Bounds on the pair-binding energy of a seven-site cluster with 11 bonds in the attractive Hubbard model

The seven sites have one orbital each, and the 11 bonds are 1–2–3–4–5, 1–3, 1–5, 1–7, 2–5, 2–7, 3–7 and 4–6. The Hamiltonian is H = −t Σ hᵢⱼ + U Σ nᵢ↑nᵢ↓, where hᵢⱼ = Σσ (c†ᵢσ cⱼσ + h.c.) hops along a bond. Here t = 1 and U = −6, so energies are in units of t.

E(N) is the lowest energy of this finite lattice model with N electrons and any spin. We bound Δ = E(8) + E(6) − 2E(7).

Bounds are rounded outwards (lower ones down, upper ones up). Differences and percentages come from the printed numbers.

The one-electron levels are −3.514, −1.211, −0.323, 0.510, 1, 1.238 and 2.300, so seven free electrons leave an open shell, with one in the orbital at 0.510. Site by site, the frontier orbital is (0.19, 0.19, −0.50, −0.36, −0.03, 0.71, 0.24) at 0.510.

energy | N = 6 | N = 7 | N = 8 | second difference
free electrons | −10.096 | −9.586 | −9.076 | 0.000
least interaction energy | −18 | −18 | −24 | −6
best determinant found (upper bounds) | −20.968 | −22.561 | −26.826 | −2.672
Lanczos vector (upper bounds) | −22.133 | −23.425 | −27.705 | −2.988

The Lanczos vectors have spins 0, 1/2 and 0. To prove Δ < 0, a lower bound on E(7) must exceed the mean of its neighbours' upper bounds, −24.919. For each N we minimize ⟨H⟩ over moments for which ⟨A†B⟩ is a positive semidefinite matrix and ⟨A†(Σnᵢ − N)⟩ = 0, averaging over the symmetry (1↔2), and verify the dual solution in interval arithmetic. For N = 7 every multiplet has a member with total Sᶻ = ½, so that is fixed too. At odd N, operators that lead to an impossible sector are set to annihilate the state. Rung 0 draws A and B from 1, cᵢσ, nᵢ, nᵢ↑nᵢ↓, cᵢ↑cᵢ↓ and the spins Sᵢ, and each later rung adds a family, all together with adjoints, spin-rotated images and i ↔ j.

rung | added | most moments | seconds | E(6) ≥ | E(7) ≥ | E(8) ≥ | Δ ≥ | Δ ≤
0 | – | 223 | 0.2 | −28.097 | −27.586 | −33.076 | −14.323 | 5.334
1 | nᵢ↓cᵢ↑ on the 7 sites | 317 | 0.2 | −22.879 | −24.530 | −28.584 | −4.613 | −0.778
2 | c†ⱼ↓cᵢ↑cᵢ↓ on the 11 bonds | 776 | 0.6 | −22.742 | −24.209 | −28.340 | −4.232 | −1.420
3 | nᵢcⱼ↑ on the 11 bonds | 1415 | 2.0 | −22.281 | −23.768 | −27.845 | −3.276 | −2.302
4 | c†ᵢσ cⱼσ′ and cᵢσ cⱼσ′ on the 11 bonds | 1892 | 4.9 | −22.280 | −23.760 | −27.842 | −3.272 | −2.318
5 | c†ₖ↓cᵢ↑cᵢ↓ on the 7 pairs i, k two bonds apart | 2442 | 8.4 | −22.229 | −23.679 | −27.797 | −3.176 | −2.480
6 | nᵢcₖ↑ on the 7 pairs i, k two bonds apart | 2811 | 15 | −22.203 | −23.632 | −27.774 | −3.127 | −2.574
7 | Sᶻᵢcⱼ↑ + S⁻ᵢcⱼ↓ on the 11 bonds | 4000 | 36 | −22.188 | −23.583 | −27.757 | −3.095 | −2.672

Rung 1 is the first to prove Δ < 0, so no chemical potential makes N = 7 the ground state. Moving one electron between two separate copies that hold 7 each lowers their total energy by 2.672 to 3.095. The last brackets on the three energies are 0.055, 0.158 and 0.052 wide, which makes that on Δ 0.423 wide, or 14% of the trial states' |Δ|.

Rung 6 gives these bounds when it is told less about the sector. With only the mean number fixed, it admits an equal mixture of 6 and 8 electrons, so no list of operators could prove Δ < 0.

rung 6 with | E(6) ≥ | E(7) ≥ | E(8) ≥ | Δ ≥ | Δ ≤
no condition on Sᶻ | −22.203 | −25.027 | −27.774 | −3.127 | 0.216
only ⟨Σnᵢ⟩ = N | −22.204 | −25.040 | −27.776 | −3.130 | 0.242

These are some of the last rung's uncertified moments, with the symmetry-averaged trial states' in brackets.

moment | N = 6 | N = 7 | N = 8
⟨n₁⟩ | 0.513 (0.497) | 0.555 (0.489) | 0.652 (0.619)
⟨n₃⟩ | 0.762 (0.756) | 1.087 (1.199) | 1.105 (1.099)
⟨n₄⟩ | 1.065 (1.055) | 1.038 (0.885) | 1.314 (1.341)
⟨n₅⟩ | 1.436 (1.507) | 1.432 (1.611) | 1.494 (1.531)
⟨n₆⟩ | 0.962 (0.967) | 1.520 (1.664) | 1.859 (1.898)
⟨n₇⟩ | 0.750 (0.722) | 0.814 (0.661) | 0.923 (0.893)
Σ⟨nᵢ↑nᵢ↓⟩ | 2.477 (2.469) | 2.697 (2.652) | 3.544 (3.535)

Around other electron numbers, rung 5 gives:

N | E(N) ≥ | E(N) ≤ | Δ ≥ | trial Δ | Δ ≤
3 | −11.102 | −11.033 | – | – | –
4 | −16.064 | −16.023 | 3.145 | 3.457 | 3.539
5 | −17.799 | −17.556 | −3.181 | −3.044 | −2.558
6 | −22.229 | −22.133 | 2.788 | 3.285 | 3.477
7 | −23.679 | −23.425 | −3.176 | −2.988 | −2.480
8 | −27.797 | −27.705 | 2.826 | 3.329 | 3.513
9 | −28.905 | −28.656 | −3.368 | −3.212 | −2.714
10 | −32.883 | −32.819 | 3.052 | 3.450 | 3.578
11 | −33.681 | −33.532 | – | – | –